Handy–Bessis bounds for the potential −3x⁶ on −1 < x < 1

A particle is held in −1 < x < 1 by hard walls, where ψ = 0. It has H = ½p² + V, with V = −3x⁶ and ħ = m = 1. Bound the lowest level, E₀.

Bounds, including derived ones, are rounded outwards (lower ones down, upper ones up). Widths and widening factors come from the printed numbers.

The lowest state has no node, so μₜ = ∫xᵗψ dx are the moments of a positive measure. For a test function h, (H − E)h = R with
  R = −0.5h″ + (−3x⁶ − E)h.
At E = E₀, ∫Rψ dx = −σh(−1) − σh(1), where σ = 0.5|ψ′| at x = 1. Taking h = xᵗ for even t gives
  −3μₜ₊₆ − Eμₜ − 0.5t(t − 1)μₜ₋₂ + 2σ = 0
With μ₀ = 1, in terms of E, μ₂, μ₄ and μ₆,
  σ = 0.5E + 1.5μ₆
  μ₈ = (−1 + E − Eμ₂ + 3μ₆)/3
  μ₁₀ = (E − 6μ₂ − Eμ₄ + 3μ₆)/3
  μ₁₂ = (E − 15μ₄ + 3μ₆ − Eμ₆)/3
  μ₁₄ = (4E − E² + E²μ₂ − 75μ₆ − 3Eμ₆)/9

Their Hankel matrix must be positive, also when weighted by 1 − x². For instance,
  μ₄μ₈ − μ₆² = (−μ₄ + Eμ₄ − Eμ₂μ₄ + 3μ₄μ₆ − 3μ₆²)/3 ≥ 0
  μ₆μ₁₀ − μ₈² = (−1 + 2E − E² − 2Eμ₂ + 2E²μ₂ + 6μ₆ − 3Eμ₆ − E²μ₂² − 18μ₂μ₆ + 6Eμ₂μ₆ − 3Eμ₄μ₆)/9 ≥ 0
Where that fails, some h has R > 0 and is not negative at a wall, which the integral above forbids at E₀. At E = 0.9,
  h = −x² + 1.05
  h″ = −2
  R = 3x⁸ − 3.15x⁶ + 0.9x² + 0.055
R is positive for −1 < x < 1, with minimum 0.055 at x = 0. As h > 0 too, the local energy E + R/h exceeds E, and E₀ > 0.9 (Barta).
At E = 1.1,
  h = x⁴ − 10x² + 9.04
  h″ = 12x² − 20
  R = −3x¹⁰ + 30x⁸ − 27.12x⁶ − 1.1x⁴ + 5x² + 0.056
R is positive for −1 < x < 1, with minimum 0.056 at x = 0. Also h > 0, so E₀ > 1.1.
At E = 1.25,
  h = −x⁴ + 5.5x² − 4.48
  h″ = −12x² + 11
  R = 3x¹⁰ − 16.5x⁸ + 13.44x⁶ + 1.25x⁴ − 0.875x² + 0.1
R is positive for −1 < x < 1, with minimum 0.032 at x ≈ ±0.362. Here h(1) = 0.02, and h changes sign just inside the walls. Kept only where h < 0, so that hR < 0, the test function is a trial state of energy below E, so E₀ < 1.25.
The table has the best bounds found as more moments are used, each with an exactly checked h. Diagonalization guides the search for E. The interval's width is relative to the first excitation energy, E₁ − E₀ ≈ 3.58.

moments up to | largest parity block | E₀ | width | seconds
x⁶ | 2 | ≥ −3.1 | — | 0.03
x⁸ | 3 | ≥ 0.99 | — | 0.03
x¹⁰ | 3 | [1.128, 1.228] | 0.028 | 0.04
x¹² | 4 | [1.164, 1.227] | 0.018 | 0.04
x¹⁴ | 4 | [1.169, 1.192] | 0.0064 | 0.04
x¹⁶ | 5 | [1.1775, 1.17844] | 2.6×10⁻⁴ | 0.04
x²⁰ | 6 | [1.178071, 1.178109] | 1.1×10⁻⁵ | 0.05
x²⁴ | 7 | [1.17809367, 1.17809386] | 5.3×10⁻⁸ | 0.06

With moments up to x¹⁰: leaving out the matrix weighted by 1 − x² widens the interval to [0.99, 1.44], by a factor of 4.5.

Let E* be the lowest level for odd states. With test functions x h,
  R = −0.5h″ − x⁻¹h′ + (−3x⁶ − E)h
  −3μₜ₊₆ − Eμₜ − 0.5t(t + 1)μₜ₋₂ + 2σ = 0
  σ = 0.5E + 1.5μ₆
  μ₈ = (−3 + E − Eμ₂ + 3μ₆)/3
  μ₁₀ = (E − 10μ₂ − Eμ₄ + 3μ₆)/3
At E = 4.66,
  h = −x⁶ + 5x⁴ − 11.1x² + 7.11
  h′ = −6x⁵ + 20x³ − 22.2x
  h″ = −30x⁴ + 60x² − 22.2
  R = 3x¹² − 15x¹⁰ + 33.3x⁸ − 16.67x⁶ − 2.3x⁴ + 1.726x² + 0.1674
R is positive for −1 < x < 1, with minimum 0.021 at x ≈ ±0.732. Also h > 0, so E* > 4.66.
At E = 4.9,
  h = x⁶ − 10x⁴ + 26x² − 16.994
  h′ = 6x⁵ − 40x³ + 52x
  h″ = 30x⁴ − 120x² + 52
  R = −3x¹² + 30x¹⁰ − 78x⁸ + 46.082x⁶ + 28x⁴ − 27.4x² + 5.2706
R is positive for −1 < x < 1, with minimum 0.032 at x ≈ ±0.621. Here h(1) = 0.006, and h changes sign just inside the walls, so E* < 4.9.
Moments up to x²⁴ put E* in [4.76229690, 4.76229752], and E* − E₀ in [3.58420304, 3.58420385].